Free energy of the lattice gas with at most two particles to a bond on the hyperhoneycomb lattice

The infinite hyperhoneycomb lattice has sites A, B, C and D in each cell (x,y,z). The bonds are A–B, A–B(0,−1,0), A–D(0,0,−1), B–C, C–D, C–D(−1,0,0) and their translates, where a bare letter means cell 0. Each site holds n = 0 to 2 particles, and cᵢⱼ is 1 if nᵢ + nⱼ > 2 and otherwise 0. The Boltzmann weight has a factor (1 − cᵢⱼ) for each bond and 2^nᵢ for each site. Z sums these weights on a box of N sites with free boundaries. Bound p = lim (ln Z)/N, which is −βf per site.

Bounds are rounded outwards (lower ones down, upper ones up), and the gaps between them come from the printed numbers.

Give the states 0, 1, 2 independent probabilities (1/3, 2/3, 0) on every site, which breaks no exclusion. By Gibbs–Bogoliubov, p is at least any state's entropy plus its mean log weight, here 0.63651 + (2/3) ln 2, so p ≥ 1.0986.

Order the sites by z, then y, then x, then letter, and write the weight as a product of one factor W per site, which depends on that site and on a few earlier ones, its shield. Summing over the last site turns its W into a number R(shield), and so on backwards, so each site multiplies Z by between min R and max R. Moving a positive factor from some sites in one W to their translates in another leaves p unchanged, and can make R more even. Each site is numbered 0, and its shield 1, 2, … is the first k of its list, but always includes those before the semicolon, with which it interacts.
A: B(0,−1,0), D(0,0,−1); D(−1,0,0), D(0,1,−1), D(0,2,−1), D(1,1,−1), D(0,−1,0)
B: A; D(−1,0,0), D(0,1,−1), D(0,2,−1), D(1,1,−1), D(0,−1,0), B(1,−1,0)
C: B, D(−1,0,0); D(0,−1,0), D(1,1,−1), B(1,−1,0), D(1,0,−1), D(1,−1,0)
D: C; D(0,−1,0), D(1,1,−1), B(1,−1,0), D(1,0,−1), D(1,−1,0), D(2,1,−1)
States that break an exclusion within the shield cannot occur, and are left out.

With nothing moved, only the sites that interact with site 0 matter.
A: W = (1 − c₀₁)(1 − c₀₂) · 2^n₀, so R(00) = 1 + 2 + 4 = 7, R(01) = R(10) = R(11) = 1 + 2 = 3, and otherwise R = 1.
B: W = (1 − c₀₁) · 2^n₀, so R(0) = 1 + 2 + 4 = 7, R(1) = 1 + 2 = 3, R(2) = 1.
C: W = (1 − c₀₁)(1 − c₀₂) · 2^n₀, so R(00) = 1 + 2 + 4 = 7, R(01) = R(10) = R(11) = 1 + 2 = 3, and otherwise R = 1.
D: W = (1 − c₀₁) · 2^n₀, so R(0) = 1 + 2 + 4 = 7, R(1) = 1 + 2 = 3, R(2) = 1.
Hence 1 × 1 × 1 × 1 ≤ e^(4p) ≤ 7 × 7 × 7 × 7, and 0.000 ≤ p ≤ 1.946.

At k = 1, move factors from 1 of C to 0 of B; 1 of A to 0 of B; 2 of A to 0 of D; 1 of B to 0 of A; 2 of C to 0 of D and 1 of D to 0 of C.
A: W = (1 − c₀₁)(1 − c₀₂) · 2^n₀ · (7/6)^(n₁² + n₂²) · (5/7)^(n₀²), so R(00) = 1 + 1.429 + 1.041 = 3.470, R(01) = R(10) = 1.1667 + 1.6667 ≈ 2.833, R(02) = R(20) = 1.853, R(11) = 1.3611 + 1.9444 ≈ 3.306, R(12) = R(21) = 2.161, R(22) = 3.432.
B: W = (1 − c₀₁) · 2^n₀ · (7/5)^(n₀ − n₀² + n₁²) · (6/7)^(n₀²), so R(0) = 1 + 1.714 + 1.102 = 3.816, R(1) = 1.400 + 2.400 = 3.800, R(2) = 3.842.
C: W = (1 − c₀₁)(1 − c₀₂) · 2^n₀ · (5/7)^(n₀² + n₁ − n₁²) · (7/6)^(n₂²), so R(00) = 3.470, R(01) = R(11) = 2.833, R(02) = R(12) = 1.853, R(10) = 2.429, R(20) = 1.960, R(21) = 2.287, R(22) = 3.631.
D: W = (1 − c₀₁) · 2^n₀ · (6/7)^(2n₀²) · (7/5)^(n₁²), so R(0) = 1 + 1.4694 + 1.1654 ≈ 3.635, R(1) = 1.400 + 2.057 = 3.457, R(2) = 3.842.
Hence, rounding outwards, 1.852 × 3.800 × 1.852 × 3.457 ≤ e^(4p) ≤ 3.470 × 3.842 × 3.632 × 3.842, and 0.951 ≤ p ≤ 1.307.

Next, arbitrary moved factors are optimized for each side separately, the lower one by a local search. The upper bound is then the Markov entropy decomposition, which replaces the entropy per site by that of a site given its shield. Gaps are relative to Δ ≈ 1.16, the midpoint of the best bounds.
k | shield states | p ≥ | p ≤ | gap/Δ | time
1 | 24 | 1.128 | 1.250 | 11% | 0.1 s
2 | 36 | 1.138 | 1.215 | 6.6% | 0.1 s
3 | 108 | 1.152 | 1.174 | 1.9% | 0.2 s
4 | 324 | 1.155 | 1.168 | 1.1% | 0.3 s
5 | 972 | 1.1576 | 1.1634 | 0.50% | 0.8 s
6 | 2,916 | 1.1580 | 1.1623 | 0.37% | 3 s
7 | 8,748 | 1.1582 | 1.1622 | 0.34% | 48 s

The Bethe approximation, 1.1594, is not excluded by the bounds. At k = 4, the upper bound is 1.946 with nothing moved, 1.250 with one-site factors, 1.170 with pairs and 1.168 with triples, as with all factors.

The local distribution that attains the k = 7 upper bound has, uncertified, ⟨nᵢ⟩ = 0.647, against 0.667 in the product state. With the weight 2^(nᵢ) changed to w^(nᵢ), the bounds on p are these.
w | product state ≥ | k = 4 ≥ | k = 4 ≤
5/4 | 0.810 | 0.8755 | 0.8815
3/2 | 0.916 | 0.9792 | 0.9874
5/3 | 0.980 | 1.0420 | 1.0517
2 | 1.098 | 1.155 | 1.168
5/2 | 1.252 | 1.299 | 1.319
3 | 1.386 | 1.416 | 1.448
5 | 1.716 | 1.790 | 1.839